Is there a gap in a chain of 3 species with biased exchange?

Each site of an infinite chain has the states |0⟩, |1⟩, |2⟩, and H = Σhᵢ, where hᵢ acts on 2 consecutive sites as P₁ + P₂ + P₃ + (1/2)P₄, with orthogonal projectors on
P₁: |01⟩ − 2|10⟩
P₂: 2|02⟩ − 3|20⟩
P₃: |12⟩ − 3|21⟩
P₄: |11⟩
Bound Δ, the infimum of the positive spectrum over all finite defects and domain walls between zero-energy states.

All bounds are rounded outwards (lower ones down, upper ones up). The factor after “at least” comes from the printed bounds, and is rounded down.

The moves conserve the counts N(1) and N(2). Up to period 3, the repeating patterns on which no term acts are 0 and 2.

Upper bounds. H maps a finite defect in such patterns only to other shapes and positions of it, and any positive level among these is at least Δ (z is the Bloch phase per step, tried at ±1). A search of hundreds of defects for low levels gave these examples:
- …222 1 222… only hops, in steps of 1. On it 10H = 10 − 3z − 3z⁻¹. At z = 1 this is 2/5.
- …000 1 000… only hops, in steps of 1. On it 5H = 5 − 2z − 2z⁻¹. At z = 1 this is 1/5.
- …000 2 000… only hops, in steps of 1. On it 13H = 13 − 6z − 6z⁻¹. At z = 1 this is 1/13.

On 3 sites, h₁+h₂ splits the strings on which it acts into connected classes:
001 010 100: [[1,−2,0], [−2,5,−2], [0,−2,4]]/5, eigenvalues 0, 3/5, 7/5
002 020 200 (and 1 more with this spectrum): [[4,−6,0], [−6,13,−6], [0,−6,9]]/13, eigenvalues 0, 7/13, 19/13
011 101 110: [[7,−4,0], [−4,10,−4], [0,−4,13]]/10, characteristic polynomial (x − 1)(100x² − 200x + 59), eigenvalues (10 − √41)/10, 1, (10 + √41)/10
012 021 102 120 201 210: [[39,−39,−52,0,0,0], [−39,157,0,0,−60,0], [−52,0,144,−60,0,0], [0,0,−60,103,0,−39], [0,−60,0,0,116,−52], [0,0,0,−39,−52,221]]/130, characteristic polynomial x(x − 2)(650x² − 1300x + 497)², eigenvalues 0, 0.515 (×2), 1.49 (×2), 2
111: 1
112 121 211: [[6,−3,0], [−3,10,−3], [0,−3,14]]/10, characteristic polynomial (x − 1)(50x² − 100x + 33), eigenvalues (10 − √34)/10, 1, (10 + √34)/10
122 212 221: [[1,−3,0], [−3,10,−3], [0,−3,9]]/10, eigenvalues 0, 7/10, 13/10

Lower bounds. Let εₘ be the least nonzero level of m consecutive terms with open ends. Terms more than 1 apart commute, so their products are ≥ 0, and ‖h‖ ≤ 1. Squaring the block and adding its translates, as Knabe did, then gives Δ ≥ (mεₘ − 1)/(m − 1), which no length below makes positive. Gosset and Mozgunov's weights j(m + 1 − j) on the terms give (28/27)(ε₆ − 3/28) at m = 6. A semidefinite program also finds a γ for which H² − γH splits into positive m-term pieces and positive distant products, so Δ ≥ γ.
m | largest matrix | εₘ ≥ | in the class of | Gosset–Mozgunov | unknowns in the program | γ | seconds
2 | 6 | 0.3596 | 011 | none | 4 | 0.0769230 | 0.02
3 | 12 | 0.3014 | 0011 | 0.00194 | – | not run | 0.01
4 | 30 | 0.2382 | 00012 | 0.0454 | – | not run | 0.02
5 | 90 | 0.1896 | 000012 | 0.0511 | – | not run | 0.04
6 | 210 | 0.1602 | 0000012 | 0.0550 | – | not run | 0.1

A short certificate, checked exactly, is M = {h₁,h₂} + ΣᵢΣ_P aᵢ(P) g(P) Pᵢ ≥ 0, where h = Σg(P) P:
projector | g | a₁, a₂ | g − Σa
P₁ | 1 | 2/3, 10/39 | 1/13
P₂ | 1 | 6/13, 6/13 | 1/13
P₃ | 1 | 1/3, 23/39 | 1/13
P₄ | 1/2 | 1/4, 9/52 | 1/13
The anticommutators have total weight 1 at distance 1, as in H², and farther terms commute and have products ≥ 0. So the translates of M add up to at most H² − (1/13)H, and Δ ≥ 1/13. On each class of connected states on which a term acts, M is
001 010 100: [[50,−178,156], [−178,642,−572], [156,−572,520]]/975, characteristic polynomial x(24375x² − 30300x + 224), eigenvalues 0, 0.00744, 1.24
002 020 200 (and 1 more with this spectrum): [[24,−60,36], [−60,150,−90], [36,−90,54]]/169, eigenvalues 0 (×2), 228/169
011 101 110: [[3275,−4264,1248], [−4264,7056,−4856], [1248,−4856,8815]]/7800, eigenvalues 0.0128, 0.623, 1.82
012 021 102 120 201 210: eigenvalues 0, 0.00436, 0.0248, 1.45, 1.53, …
111: 37/52
112 121 211: [[2215,−2784,702], [−2784,5804,−4056], [702,−4056,10035]]/7800, eigenvalues 0.0588, 0.602, 1.65
122 212 221: [[130,−507,351], [−507,2102,−1743], [351,−1743,2070]]/3900, eigenvalues 0, 0.0963, 1.01

The certificate meets the last defect's level, so Δ = 1/13 exactly. The level ε₆ exceeds Δ by a factor of at least 2.0.